Certifying the spin gap of a C₁₂H₁₂ hydrocarbon with one pentagon in the Hubbard model

The molecule is C₁₂H₁₂, with the SMILES C=CC=C1C=C(C=C)C(C=C)=C1. Its 12 carbons, numbered in that order, have one π orbital each, and the 12 bonds are 1–2–…–8, 9–10–11, 4–12, 6–9 and 9–12. The Hamiltonian is H = −Σ tᵢⱼhᵢⱼ + U Σ nᵢ↑nᵢ↓, where hᵢⱼ = Σσ (c†ᵢσ cⱼσ + h.c.) hops along a bond. The hopping tᵢⱼ is 0.9 on 2–3, 4–5, 4–12, 6–7, 6–9 and 9–10, and 1.1 on the other bonds, with U = 2.

For 12 π electrons in this finite lattice model, E(S) is the lowest energy with total spin S. Which spin lies lowest, and by how much?

Bounds are rounded outwards (lower ones down, upper ones up). Gaps and percentages come from the rounded numbers.

The Hückel levels are −2.291, −1.660, −1.413, −1.142, −0.601, −0.591, 0.257, 0.856, 1.139, 1.416, 1.983 and 2.047, so 12 free electrons close a shell below a gap of 0.848. Atom by atom, the frontier orbitals are (0, 0, 0, 0, 0.53, 0.28, −0.18, −0.33, −0.28, 0.18, 0.33, −0.53) at −0.591 and (0.48, −0.11, −0.55, 0.22, 0.30, −0.25, −0.05, 0.22, −0.25, −0.05, 0.22, 0.30) at 0.257. The odd ring on atoms 4, 5, 6, 9 and 12 puts the graph outside Lieb's theorem. The table has the first four of the seven possible spins.

S | multiplets | free electrons | E(S) ≤ (Lanczos vector)
0 | 226,512 | −15.40 | −10.356
1 | 382,239 | −14.55 | −9.687
2 | 196,625 | −13.09 | −8.676
3 | 44,044 | −10.81 | −7.112

The trial states suggest Δ = E(1) − E(0) ≈ 0.669, but a positive lower bound on Δ needs a lower bound on E(1) above −10.356. We minimize ⟨H⟩ over moments for which ⟨A†B⟩ is a positive semidefinite matrix, and verify the dual solution in interval arithmetic. The sector enters as ⟨A†Z⟩ = 0 for Z = Σnᵢ − 12 and the total Sᶻ − S and S⁺, which annihilate a multiplet's top state. Moments are averaged over the symmetry (5↔12, 6↔9, 7↔10, 8↔11). Rung 0 draws A and B from 1, cᵢσ, nᵢ, nᵢ↑nᵢ↓, cᵢ↑cᵢ↓ and the spins Sᵢ, and each later rung adds a family, all together with adjoints, spin-rotated images and i ↔ j.

rung | added | moments | seconds | E(0) ≥ | E(1) ≥ | Δ ≥ | Δ ≤
0 | – | 278 and 506 | 0.6 | −15.316 | −14.513 | −4.157 | 5.629
1 | nᵢ↓cᵢ↑ on the 12 atoms | 388 and 726 | 1.1 | −10.816 | −10.350 | 0.006 | 1.129
2 | Sᶻᵢcⱼ↑ + S⁻ᵢcⱼ↓ on the 12 bonds | 774 and 1523 | 4.7 | −10.530 | −10.008 | 0.348 | 0.843
3 | Sᶻᵢcₖ↑ + S⁻ᵢcₖ↓ on the 15 pairs i, k two bonds apart | 1545 and 3223 | 30 | −10.442 | −9.930 | 0.426 | 0.755
4 | c†ᵢσ cⱼσ′ and cᵢσ cⱼσ′ on the 12 bonds | 1933 and 4245 | 55 | −10.439 | −9.921 | 0.435 | 0.752

Rung 1 is the first to prove Δ > 0, and the last bracket is 47% as wide as the expected gap. For the other spins, rung 1 without the condition on S⁺ gives E(S) ≥ −9.241 for all S ≥ 2. So the ground state is a singlet, and these bounds put every other spin at least 0.435 higher. The differences of each rung's two lower bounds, 0.466, 0.522, 0.512 and 0.518 from rung 1 on, are only estimates. At rung 2, a rotation-invariant mixture with only ⟨S²⟩ ≥ 2 has 774 moments and gives E(1) ≥ −10.539, a loss of 0.531. Keeping Sᶻ = 1 but dropping the condition on S⁺ gives −10.010, a loss of 0.002.

Some uncertified moments at rung 4, beside the symmetry-averaged trial states', are:

moment | S = 0, optimum | S = 0, trial | S = 1, optimum | S = 1, trial
⟨Sᶻ₁⟩ | 0.000 | 0.000 | 0.161 | 0.130
⟨Sᶻ₂⟩ | 0.000 | 0.000 | −0.019 | −0.047
⟨Sᶻ₃⟩ | 0.000 | 0.000 | 0.180 | 0.205
⟨Sᶻ₄⟩ | 0.000 | 0.000 | 0.024 | −0.061
⟨Sᶻ₅⟩ | 0.000 | 0.000 | 0.148 | 0.257
⟨Sᶻ₆⟩ | 0.000 | 0.000 | 0.072 | 0.057
⟨Sᶻ₇⟩ | 0.000 | 0.000 | 0.006 | −0.003
⟨Sᶻ₈⟩ | 0.000 | 0.000 | 0.100 | 0.075
⟨h₁₂⟩ | 1.648 | 1.682 | 1.485 | 1.617
⟨h₂₃⟩ | 0.814 | 0.767 | 0.973 | 0.862
⟨h₃₄⟩ | 1.448 | 1.492 | 1.129 | 1.238
⟨h₄₅⟩ | 0.752 | 0.718 | 0.911 | 0.913
⟨h₅₆⟩ | 1.485 | 1.527 | 1.134 | 0.930
⟨h₆₇⟩ | 0.721 | 0.687 | 0.867 | 0.817
⟨h₆₉⟩ | 0.675 | 0.650 | 0.835 | 1.108
⟨h₇₈⟩ | 1.688 | 1.710 | 1.540 | 1.603
electrons per orbital at −1.142 | 1.923 | 1.916 | 1.916 | 1.916
electrons per orbital at −0.601 | 1.857 | 1.879 | 1.553 | 1.862
electrons per orbital at −0.591 | 1.859 | 1.899 | 1.399 | 1.054
electrons per orbital at 0.257 | 0.191 | 0.139 | 0.852 | 0.952

For other values of U the first rungs give these lower bounds on Δ.

U | E(0) ≤ | E(1) ≤ | difference | rung 1 | rung 2
1 | −12.629 | −11.882 | 0.747 | 0.449 | 0.599
4 | −7.169 | −6.645 | 0.524 | −0.549 | 0.025
8 | −4.138 | −3.816 | 0.322 | −0.696 | −0.115
16 | −2.165 | −1.993 | 0.172 | −0.464 | −0.080